Four polarized electrons on a sphere around a monopole

Four polarized electrons move on a continuous sphere of radius R = 2 bohr, pierced evenly by seven flux quanta (all Landau levels, no Zeeman term). In units of R and ħ²/mR², and with kinetic momenta π, H = Σ½πᵢ² + ΣV over six pairs, with V = 2/r along the chord r. E is the lowest level with L = 5.

Bounds are rounded outwards (lower ones down, upper ones up). Gaps come from the printed numbers.

Shells l = 7/2, 9/2, 11/2, 13/2, … have energies 1.75, 6.25, 11.75, 18.25, … This symmetry first occurs in the configuration (7/2)⁴, and has 1, 6, 10, 6, 9, 25, 6, … multiplets at kinetic energies 7, 11.5, 16, 17, 20.5, 21.5, 23.5, … So r ≤ 2 gives E ≥ 7 + 6 × 1 = 13.

In Legendre polynomials 1/r = ΣPₖ and r = 4/3 − (4/5)P₁ − (4/21)P₂ − (4/45)P₃ − (4/77)P₄ − … By exchange symmetry and angular momentum J, that state and the first of some other symmetries have these numbers of pairs.
pair | J | ⟨1/r⟩ = ⟨P₀⟩ + ⟨P₁⟩ + … | ⟨r⟩ | L = 5 | L = 6 | L = 8 | L = 0
(7/2)², antisymmetric | 0 | 1 − 7/9 + 7/15 − 7/33 + 7/99 + … = 8/15 | 32/17 | 0 | 1/2 | 0 | 3/2
(7/2)², antisymmetric | 2 | 1 − 17/27 + 49/225 − 1/99 − 7/297 + … ≈ 0.56218 | 1.7974 | 8/7 | 5/6 | 10/21 | 5/6
(7/2)², antisymmetric | 4 | 1 − 23/81 − 7/45 + 101/1089 + 7/891 + … ≈ 0.65303 | 1.5817 | 192/77 | 3/2 | 129/77 | 3/2
(7/2)², antisymmetric | 6 | 1 + 7/27 − 7/45 − 119/1089 − 7/297 + … ≈ 0.96878 | 1.1666 | 26/11 | 19/6 | 127/33 | 13/6
For L = 5, first order is 7 + 2 × (0.6425 + 1.6283 + 2.2898), so E ≤ 16.122. Bazley's V ≥ Π(ΠV⁻¹Π)⁻¹Π, with Π projecting on this configuration, puts 1/⟨r⟩ for ⟨1/r⟩, giving 7 + 2 × (0.6358 + 1.5765 + 2.0261) ≈ 15.477, but the untouched levels start at 11.5, so only that much is proved.

Projecting V + c on all products under a kinetic cut leaves the others above cut − 6c. For example 1/(V + 2.9) ≈ 0.219 − 0.0590P₁ − 0.0347P₂ − 0.0228P₃ − … Against Rayleigh–Ritz there, relative to the Coulomb shift 8.94:
cut | multiplets | c | lower | upper | gap | time
16 | 7 | 0 | 15.756 | 15.988 | 2.6% | 30 ms
21.5 | 32 | 0.9 | 15.881 | 15.955 | 0.83% | 0.11 s
27 | 93 | 1.8 | 15.910 | 15.945 | 0.39% | 0.30 s
33.5 | 204 | 2.9 | 15.921 | 15.942 | 0.23% | 1.2 s
At the last cut c = 0 would give 15.909. Altogether 15.921 ≤ E ≤ 15.942. In the trial state's main configurations, the projected (and trial) state has weight 0.972 (0.970) in (7/2)⁴, 0.024 (0.025) in (7/2)³(9/2) and 0.003 (0.003) in (7/2)²(9/2)², and its pairs average P₁ ≈ −0.168 (−0.169), P₂ ≈ −0.099 (−0.100) and P₃ ≈ 0.002 (0.002).

The same method encloses those other symmetries' lowest levels.
symmetry | first in | first order | lowest level | against E
L = 6 | (7/2)⁴ | 7 + 2 × (0.2667 + 0.4685 + 0.9795 + 3.0678) ≈ 16.565 | [16.301, 16.329] | 0.359 to 0.408 above
L = 8 | (7/2)⁴ | 7 + 2 × (0.2677 + 1.0940 + 3.7283) ≈ 17.180 | [16.820, 16.852] | 0.878 to 0.931 above
L = 0 | (7/2)⁴ | 7 + 2 × (0.8000 + 0.4685 + 0.9795 + 2.0990) ≈ 15.694 | [15.566, 15.600] | 0.321 to 0.376 below